Stretching zero-point energy of ZnF₂

Consider the 2 bonds of ZnF₂, leaving out all other motion: 1 and 2 are Zn–F (1.739 Å, a = 1.83 Å⁻¹). With Δrᵢ a bond's extension and aᵢ its Morse parameter, let xᵢ = aᵢΔrᵢ ∈ ℝ, pᵢ = −i∂/∂xᵢ and yᵢ = 1 − exp(−xᵢ). Wilson's kinetic matrix and B3LYP/def2-TZVPP force constants, rounded and without couplings under 0.4%, give symmetric matrices g and f. In cm⁻¹, H = p·gp + y·fy, with

p·gp = 3.85(p₁² + p₂²) − 1.8p₁p₂,
y·fy = 30100(y₁² + y₂²) − 660y₁y₂.

Bound its lowest eigenvalue E. All claims are about this model, not about experiment.

Bounds, including any figure marked "at least" or "at most", are rounded outwards (lower ones down, upper ones up); within lower bounds, ε and d·η/2 are rounded up, and the bonds' energies down, while the full N is shrunk slightly. The percentages below come from the printed numbers.

Uncoupled, each bond would be a Morse oscillator with energy √(gᵢᵢfᵢᵢ) − gᵢᵢ/4, in all 2·339.456 = 678.912. Since |2gᵢⱼpᵢpⱼ| ≤ ε(gᵢᵢpᵢ² + gⱼⱼpⱼ²) for ε = |gᵢⱼ|/√(gᵢᵢgⱼⱼ), and likewise for f, paying for the cross terms leaves the shares (0.766, 0.766) of the gᵢᵢ and (0.989, 0.989) of the fᵢᵢ. So E ≥ 2·295.55 = 591.1, and with one quantum in bond 1 the next level is at least 1177.8.

Completing a square with any vector field F(x) gives p·gp ≥ div F − F·g⁻¹F. Take F = N(y − η) for a matrix N with diagonal d, so that div F = Σdᵢ(1 − yᵢ), and put η = f⁻¹d/2. What remains is a quadratic form, and

E ≥ tr N − d·η/2 whenever f − Nᵀg⁻¹N ⪰ 0.

For N = diag(296.3, 296.3) that matrix has the pivots 5980, 18.8, and E ≥ 592.6 − 1.48. The choice N = √(gf) makes the matrix vanish. Its trace is half the sum of the harmonic frequencies 592.7, 760.4, which before their rounding is at least 676.5343. It has d = (338.27, 338.27) and η = (0.00568, 0.00568), whose unrounded values give d·η/2 ≤ 1.9219. A rounded version that passes the test exactly is N = [338.26, −41.92; −41.92, 338.26], which gives 674.598.

From above, take the product of exp(−bᵢ(1 − mᵢ)xᵢ + bᵢyᵢ), with b = (88.42, 88.42) and means ⟨y⟩ = m = (0.00572, 0.00572). Its energy is 338.47 (kinetic) + 338.47 (variances) + 1.95 (m·fm). Ritz's method multiplies it by polynomials in y. Each distance below is to the best opposite bound, 674.621123 or 674.621190, relative to the anharmonic correction 1.9219.

method | bound | distance | time
N diagonal | ≥ 591.12 | 4340% | 20 ms
N full (4 entries) | ≥ 674.6124 | 0.46% | 2 ms
degree 0 (1 function) | ≤ 678.9 | 223% | 10 ms
degree 2 (6 functions) | ≤ 674.666 | 2.3% | 10 ms
degree 4 (15 functions) | ≤ 674.62187 | 0.039% | 10 ms
degree 6 (28 functions) | ≤ 674.621190 | 0.0035% | 20 ms

Temple's inequality, with the variance 0.03318 at degree 6 and the next level's bound 1177.8, gives E ≥ 674.621123. That beats the full N. So 674.621123 ≤ E ≤ 674.621190 for ZnF₂, and the uncoupled value is too high by at least 4.2.

Relative to the diagonal, bonds 1 and 2 are coupled by −0.234 in g and −0.011 in f, and their y's have correlation −0.113 in the Ritz state. Ignoring it costs at most 84 from below (N diagonal) and at most 4.3 from above (a product).

Gaps and ratios use the printed bounds unless stated. Intermediate decimals and uncertified values are each rounded from full precision. The final lower bound is from Temple's inequality. The rounded N that is printed proves less.